Hydrogen in a spherical cavity with a metal wall: local-energy bounds

In atomic units, H = −½∇² − 1/r + 1/12 − 6/(144 − r²) acts in the 3D continuum region r < 12, with ψ = 0 at r = 12. The last two terms are the potentials of the charge that the nucleus and the electron induce on the grounded wall. Bound E, the lowest level with ℓ = 2, from both sides. Levels are counted within that sector.

Bounds are rounded outwards (lower ones down, upper ones up). Gaps come from the printed numbers.

Put r = 12x and write the radial function as r² f(x). On 0 < x < 1,
  Hf = [−(x − x³)f″ − (6 − 6x²)f′ − (24 − 12x − 24x² + 24x³)f]/(288x − 288x³).
The boundary condition is f(1) = 0. If f > 0 inside, E lies between the extremes of the local energy e = Hf/f (Barta). For e to stay finite, f needs f′(0) = −4f(0) (the cusp) and f″(1) = 0.

For f = a₀ + a₁x + a₂x² + a₃x³ that means 4a₀ + a₁ = 0, a₀ + a₁ + a₂ + a₃ = 0 and a₂ + 3a₃ = 0, so f = 2 − 8x + 9x² − 3x³ = (1 − x)(2 − 6x + 3x²). It has a zero between 0 and 1/2, since f(1/2) = −1/8, and gives no bound.

Degree 5 allows:
  f = (1 − x)(6 − 18x + 27x² − 20x³ + 6x⁴) = 6 − 24x + 45x² − 47x³ + 26x⁴ − 6x⁵,
  f′ = −24 + 90x − 141x² + 104x³ − 30x⁴,
  f″ = 90 − 282x + 312x² − 120x³,
  (288x − 288x³)·Hf = 18x − 240x² + 642x³ − 360x⁴ − 816x⁵ + 1380x⁶ − 768x⁷ + 144x⁸,
  e = (3 − 34x + 36x² + 46x³ − 80x⁴ + 24x⁵)/(288 − 576x + 432x² + 336x³ − 672x⁴ + 288x⁵).
Expand both polynomials in x^j(1 − x)^(5 − j):
j | numerator | denominator | ratio
0 | 3 | 288 | 0.0104
1 | −19 | 864 | −0.0220
2 | −70 | 1008 | −0.0694
3 | −20 | 1056 | −0.0189
4 | −1 | 432 | −0.0023
5 | −5 | 96 | −0.0521
The denominators are positive, so f has no other zero and e is a weighted mean of the ratios. Rows 2 and 0, rounded outwards, prove −0.0695 ≤ E ≤ 0.0105. Subdivision sharpens that to −0.0521 ≤ E ≤ 0.0105, with e least at x = 1.

Degree 8 does better:
  f = (1 − x)(33 − 99x + 174x² − 206x³ + 176x⁴ − 103x⁵ + 37x⁶ − 6x⁷) = 33 − 132x + 273x² − 380x³ + 382x⁴ − 279x⁵ + 140x⁶ − 43x⁷ + 6x⁸,
  f′ = −132 + 546x − 1140x² + 1528x³ − 1395x⁴ + 840x⁵ − 301x⁶ + 48x⁷,
  f″ = 546 − 2280x + 4584x² − 5580x³ + 4200x⁴ − 1806x⁵ + 336x⁶,
  (288x − 288x³)·Hf = −258x + 984x² − 1494x³ + 822x⁴ + 120x⁵ + 1242x⁶ − 4536x⁷ + 5784x⁸ − 3696x⁹ + 1176x¹⁰ − 144x¹¹,
  e = (−43 + 78x − 50x² − 41x³ − 12x⁴ + 224x⁵ − 296x⁶ + 148x⁷ − 24x⁸)/(1584 − 3168x + 3600x² − 1536x³ − 1440x⁴ + 3504x⁵ − 3168x⁶ + 1488x⁷ − 288x⁸).
Expand both polynomials in x^j(1 − x)^(8 − j):
j | numerator | denominator | ratio
0 | −43 | 1584 | −0.02715
1 | −266 | 9504 | −0.02799
2 | −708 | 25776 | −0.02747
3 | −1111 | 42240 | −0.02630
4 | −1247 | 44880 | −0.02779
5 | −912 | 32208 | −0.02832
6 | −422 | 15168 | −0.02782
7 | −123 | 4320 | −0.02847
8 | −16 | 576 | −0.02778
Rows 7 and 3, rounded outwards, prove −0.02848 ≤ E ≤ −0.02630. Subdivision sharpens that to −0.02809 ≤ E ≤ −0.02714, with e least near x = 0.84.

The next level in the sector is Δ ≈ 0.130 higher. Polynomials fitted to flatten e about a numerical solution's energy, checked exactly, give:
degree | lower | upper | gap/Δ | seconds
5 | −0.046 | −0.009 | 0.28 | 0.007
7 | −0.02828 | −0.02730 | 0.0075 | 0.009
9 | −0.0278036 | −0.0277985 | 3.9e-5 | 0.01
11 | −0.02780136 | −0.02780073 | 4.8e-6 | 0.02
14 | −0.0278010434 | −0.0278010389 | 3.5e-8 | 0.03

At E ≈ −0.02780 the eigenfunction's series begins 1 − 4x + 8.29x² − 11.6x³ + 12.0x⁴ − 9.46x⁵, and f/33 begins 1 − 4x + 8.27x² − 11.5x³ + 11.6x⁴ − 8.45x⁵. The printed f of degree 8 has ⟨r⟩ ≈ 7.704, against 7.711 for the eigenfunction (both uncertified). Its bounds are 0.0073 Δ apart, while its mean energy is only 3.6e-6 Δ above E (from unrounded values).

The sector's lowest level of H + gr² is concave in g, with slope ⟨r²⟩. Local-energy bounds put it above −0.0271710 at g = 0.00001, above −0.0284324 at g = −0.00001 and below −0.0278010 at g = 0. The two chords give 63.00 ≤ ⟨r²⟩ ≤ 63.14.